A one-dimensional mixture of four Bose gases and one Fermi gas with contact repulsion

Spinless particles fill an infinite line, with ħ = 1, total density 1 and pair potentials λc δ(x − x′). We bound the ground-state energy per particle, E, at λ = 0.02, 0.1, 1 and 2.

Species | Density | Mass | c with A | c with B | c with C | c with D | c with E
A (boson) | 0.1 | 1 | 3 | 2 | 0 | 0 | 2
B (boson) | 0.4 | 1 | 2 | 2 | 1 | 1 | 1
C (boson) | 0.2 | 1 | 0 | 1 | 4 | 2 | 1
D (boson) | 0.2 | 1 | 0 | 1 | 2 | 5 | 1
E (fermion) | 0.1 | 1 | 2 | 1 | 1 | 1 | –

Bounds on E and e(γ) are rounded outwards (lower ones down, upper ones up). Gaps come from the printed numbers.

A Lieb–Liniger gas of density n, inverse mass μ and coupling g has the energy density μn³e(γ)/2, with γ = g/(μn). Here e rises from γ at weak coupling to π²/3, and is enclosed from its integral equation, at the unrounded γ. The lowest state of any symmetry is bosonic, so this is a lower bound for any set of species that share μ and g. Split H into such pieces, where the μ's of those that hold a species add to at most its 1/mass, and the g's of those that hold a pair to at most its λc. The pieces' energies add to a lower bound. Like fermions never meet, so their coupling counts as ∞.

λ | Piece | n | μ | g | γ | e(γ) ≥ | Energy
0.02 | BCDE | 0.9 | 0.22 | 0.02 | 0.101 | 0.08804 | 0.007060
0.02 | AB | 0.5 | 0.776 | 0.02 | 0.0515 | 0.04675 | 0.002267
0.02 | AE | 0.2 | 0.086 | 0.04 | 2.33 | 1.158 | 0.000398
0.02 | CD | 0.4 | 0.27 | 0.02 | 0.185 | 0.1535 | 0.001326
0.02 | C | 0.2 | 0.51 | 0.04 | 0.392 | 0.2978 | 0.000608
0.02 | D | 0.2 | 0.51 | 0.06 | 0.588 | 0.4189 | 0.000855
0.02 | E | 0.1 | 0.694 | ∞ | ∞ | 3.289 | 0.001141
So E ≥ 0.01365. Unused coupling: AB 0.02.
0.1 | BCDE | 0.9 | 0.42 | 0.1 | 0.265 | 0.21131 | 0.032349
0.1 | AB | 0.5 | 0.579 | 0.1 | 0.345 | 0.26693 | 0.009660
0.1 | AE | 0.2 | 0.421 | 0.2 | 2.38 | 1.1736 | 0.001976
0.1 | CD | 0.4 | 0.23 | 0.1 | 1.09 | 0.68098 | 0.005012
0.1 | C | 0.2 | 0.35 | 0.2 | 2.86 | 1.3138 | 0.001839
0.1 | D | 0.2 | 0.35 | 0.3 | 4.29 | 1.6413 | 0.002298
0.1 | E | 0.1 | 0.159 | ∞ | ∞ | 3.2898 | 0.000262
So E ≥ 0.0533. Unused coupling: AB 0.1.
1 | BCDE | 0.9 | 0.63 | 1 | 1.76 | 0.9651 | 0.2216
1 | AB | 0.5 | 0.37 | 1 | 5.41 | 1.833 | 0.0424
1 | AE | 0.2 | 0.37 | 1.75 | 23.6 | 2.800 | 0.0041
1 | CD | 0.4 | 0.37 | 1 | 6.76 | 2.014 | 0.0238
1 | A | 0.1 | 0.26 | 0.25 | 9.62 | 2.282 | 0.0003
So E ≥ 0.292. Unused coupling: AB 1, AE 0.25, CC 2, DD 3.
2 | BCDE | 0.9 | 0.73 | 2 | 3.04 | 1.363 | 0.3627
2 | AB | 0.5 | 0.27 | 2 | 14.8 | 2.564 | 0.0433
2 | AE | 0.2 | 0.27 | 2.9 | 53.7 | 3.058 | 0.0033
2 | CD | 0.4 | 0.27 | 2 | 18.5 | 2.686 | 0.0232
2 | A | 0.1 | 0.46 | 1.1 | 23.9 | 2.804 | 0.0006
So E ≥ 0.433. Unused coupling: AB 2, AE 1.1, CC 4, DD 6.

From above, a group of species shares one Lieb–Liniger wavefunction, with μ averaged over its particles and g over its pairs. Groups that overlap are independent, and add the mean field λc n n′ for each two of their species. Separate domains divide the line; n is then the density inside one, and its energy is weighted by its share.

λ | Group | Domain (share) | n | μ | g | γ | e(γ) ≤ | Energy
0.02 | AB | 1 (1) | 0.5 | 1 | 0.0408 | 0.0816 | 0.07215 | 0.004509
0.02 | C | 1 (1) | 0.2 | 1 | 0.08 | 0.400 | 0.3030 | 0.001212
0.02 | D | 1 (1) | 0.2 | 1 | 0.1 | 0.500 | 0.3660 | 0.001464
0.02 | E | 1 (1) | 0.1 | 1 | ∞ | ∞ | 3.290 | 0.001645
Mean field adds 0.006800, so E ≤ 0.01563.
0.1 | AB | 1 (1) | 0.5 | 1 | 0.204 | 0.408 | 0.3081 | 0.01926
0.1 | C | 1 (1) | 0.2 | 1 | 0.4 | 2.00 | 1.051 | 0.00420
0.1 | D | 1 (1) | 0.2 | 1 | 0.5 | 2.50 | 1.212 | 0.00485
0.1 | E | 1 (1) | 0.1 | 1 | ∞ | ∞ | 3.290 | 0.00165
Mean field adds 0.03400, so E ≤ 0.0640.
1 | A | 1 (0.29) | 10/29 | 1 | 3 | 8.70 | 2.2099 | 0.01314
1 | C | 1 (0.29) | 20/29 | 1 | 4 | 5.80 | 1.8910 | 0.08994
1 | B | 2 (0.71) | 40/71 | 1 | 2 | 3.55 | 1.4869 | 0.09439
1 | D | 2 (0.71) | 20/71 | 1 | 5 | 17.8 | 2.6644 | 0.02114
1 | E | 2 (0.71) | 10/71 | 1 | ∞ | ∞ | 3.2899 | 0.00326
Mean field adds 0.19718, so E ≤ 0.420.
2 | A | 1 (0.28) | 5/14 | 1 | 6 | 16.8 | 2.6353 | 0.0168
2 | D | 1 (0.28) | 5/7 | 1 | 10 | 14.0 | 2.5313 | 0.1291
2 | BC | 2 (0.72) | 5/6 | 1 | 32/9 | 4.27 | 1.6377 | 0.3412
2 | E | 2 (0.72) | 5/36 | 1 | ∞ | ∞ | 3.2899 | 0.0032
Mean field adds 0.1667, so E ≤ 0.657.

Method | λ = 0.02 | λ = 0.1 | λ = 1 | λ = 2
E ≥, pieces of one species (0.05 s per λ) | 0.00732 | 0.0230 | 0.081 | 0.101
E ≥, pieces of up to two species (0.2 s) | 0.01217 | 0.0448 | 0.202 | 0.270
E ≥, pieces of up to three species (0.3 s) | 0.01349 | 0.0529 | 0.283 | 0.403
E ≥, pieces of up to four species (0.3 s) | 0.01365 | 0.0533 | 0.292 | 0.433
E ≥, pieces of up to five species (0.3 s) | 0.01365 | 0.0533 | 0.292 | 0.433
E ≤, all independent | 0.01573 | 0.0651 | 0.502 | 0.942
E ≤, one group | 1.64494 | 1.6450 | 1.645 | 1.645
E ≤, all apart | 0.04831 | 0.1587 | 0.723 | 0.990
E ≤, best grouping | 0.01563 | 0.0640 | 0.420 | 0.657
best gap/upper bound | 13% | 17% | 30% | 34%